Lower bounds from spin-reflection positivity for a C₁₂H₁₀ hydrocarbon with one square and one hexagon in the Pariser–Parr–Pople model

The molecule is C₁₂H₁₀, with the SMILES C=Cc1ccc2c(c1)C(=C)C2=C. Its 12 carbons, numbered in that order, have one π orbital each, and the 13 bonds are 1–2–…–8, 9–10, 11–12, 3–8, 6–11, 7–9 and 9–11. The Hamiltonian is H = −Σ tᵢⱼhᵢⱼ + U Σ nᵢ↑nᵢ↓ + Σ Vᵢⱼ(nᵢ − 1)(nⱼ − 1), where hᵢⱼ = Σσ (c†ᵢσ cⱼσ + h.c.) hops along a bond. The hopping tᵢⱼ is 2.6 eV on 1–2, 9–10 and 11–12, 2.2 eV on 2–3, 6–11, 7–9 and 9–11, and 2.4 eV on the other bonds, with U = 11.13 eV. The geometry is idealized as flat, with bonds of 1.4 Å, regular rings, radial bonds from the rings and 120° angles in the chains; 1–2–3–8 is trans. The last sum has each pair of atoms once. At r Å apart, Vᵢⱼ is the Mataga–Nishimoto form U/(1 + Ur/14.4) rounded to 0.01 eV, which at the shortest distances gives 5.35 eV at 1.40 Å, 4.40 eV at 1.98 Å and 3.87 eV at 2.425 Å.

E(M) is the lowest energy of this finite lattice model with 12 π electrons and Sᶻ = M, that is, with total spin at least M. We certify these energies and the spin gap.

Bounds are rounded outwards (lower ones down, upper ones up), unless marked ≈. Differences and percentages come from the printed numbers, and errors marked < are rounded up.

Atoms 1, 3, 5, 7, 10 and 11 form one sublattice, against six in the other, and we start from half the difference, M = 0. Exchange particles and holes for the down spins, with a sign on one sublattice. A state becomes a 924×924 matrix W, indexed by the occupations a of six up electrons and b of six down holes. H acts as L(W) = TW + WT + D∘W, where T is the spinless hopping, ∘ multiplies entries, and D(a, b) = ½Σᵢⱼ Vᵢⱼ(aᵢ − bᵢ)(aⱼ − bⱼ) with Vᵢᵢ = 11.13 eV. Moving one electron from atom 1 to 2 costs D = 11.13 − 5.35 = 5.78 eV. The matrix V has no eigenvalue below 4.41 eV, so the cross term −a·Vb is minus a Gram matrix.

Replacing a Hermitian W by |W| can't raise that term and changes no other, so some lowest state has W₀ ⪰ 0 (Lieb). If W ≻ 0 and L(W) ⪰ eW, then E(0) tr(W₀W) = tr(W₀L(W)) ≥ e tr(W₀W). This matrix form of Barta's bound needs only 924×924 factorizations for 853,776 amplitudes. The Hückel levels are ±5.8434, ±4.4254, ±3.0131, ±2.5321, ±1.6903 and ±1.4572 eV. W = 1 has L(W) = 2T, so the lowest six give e ≈ 2×(−18.9615) = −37.9230 eV. The best determinant found gives −20.33039 eV and a converged Lanczos vector −23.35368 eV. Errors below are measured from the latter, as shares of the correlation energy between the two, 3.02329 eV.

The matrix exp(−βT) is a projected spin-density-wave state, and multiplying its entries by exp(−gD), a Jastrow factor, keeps it positive (β and g are in 1/eV). With tr W² = 1 and δ = 10⁻⁷ added to the diagonal, the largest e and the Rayleigh quotient bracket E(0) (a dash is below −100):

β | g = 0 | g = 0.02 | g = 0.05 | g = 0.07 | g = 0.1
0.15 | [−27.6, −16.5] | [−28.3, −15.6] | [−29.3, −14.0] | [−30.0, −12.9] | [−30.9, −11.3]
0.3 | [−85, −20.7] | [−32.2, −20.7] | [−25.5, −20.0] | [−26.2, −19.3] | [−27.4, −17.8]
0.4 | [–, −21.2] | [−67, −21.7] | [−24.6, −21.7] | [−25.0, −21.2] | [−26.1, −20.1]
0.7 | [–, −20.6] | [–, −21.8] | [−46, −22.85] | [−30.1, −23.07] | [−28.1, −22.72]
1.5 | [–, −19.7] | [–, −21.1] | [−80, −22.53] | [−62, −22.97] | [−50, −22.98]
3 | [–, −19.7] | [–, −21.1] | [–, −22.49] | [–, −22.94] | [–, −22.96]

The best lower bound here, at β = 0.4 and g = 0.05, errs by 41%, and the best upper bound, at β = 0.7 and g = 0.07, by 9.4%. Lanczos vectors grown from W = 1 needn't be positive, so δ is tuned for their lower bounds.

steps | least eigenvalue of W | δ | E(0) ≥ | error | E(0) ≤ | error
4 | −0.04 | 0.1 | −30.17 | 225% | −18.158 | 172%
8 | −0.02 | 0.1 | −26.74 | 112% | −22.646 | 23%
12 | −0.002 | 0.03 | −28.76 | 179% | −23.333 | 0.68%
16 | −3×10⁻⁴ | 0.001 | −26.18 | 93% | −23.35300 | 0.022%
24 | −9×10⁻⁶ | 3×10⁻⁵ | −23.64 | 9.5% | −23.35368 | <0.0004%

After 82 Lanczos steps, W's eigenvalues begin 0.848, 0.251, 0.215, 0.205 and 0.179, and four of the 924 are below 10⁻⁷. With δ = 10⁻⁹ it proves −23.35369 ≤ E(0) ≤ −23.35368 eV, in 12 s. Other sectors go the same way.

M | size of W | free electrons | E(M) ≥ | E(M) ≤ | E(M) − E(M − 1)
0 | 924 | −37.9230 | −23.3537 | −23.3536 | –
1 | 792 | −35.0086 | −21.3679 | −21.3678 | [1.9857, 1.9859]
2 | 495 | −31.6280 | −18.9948 | −18.9947 | [2.3730, 2.3732]
3 | 220 | −26.5638 | −15.9682 | −15.9681 | [3.0265, 3.0267]
4 | 66 | −20.5376 | −12.3368 | −12.3367 | [3.6313, 3.6315]
5 | 12 | −11.6868 | −6.9625 | −6.9624 | [5.3742, 5.3744]
6 | 1 | 0.0000 | 0.0000 | 0.0000 | [6.9624, 6.9625]

So the ground state is a singlet, and the lowest state of higher spin is 1.9857 to 1.9859 eV above it, against 2.9144 eV for free electrons.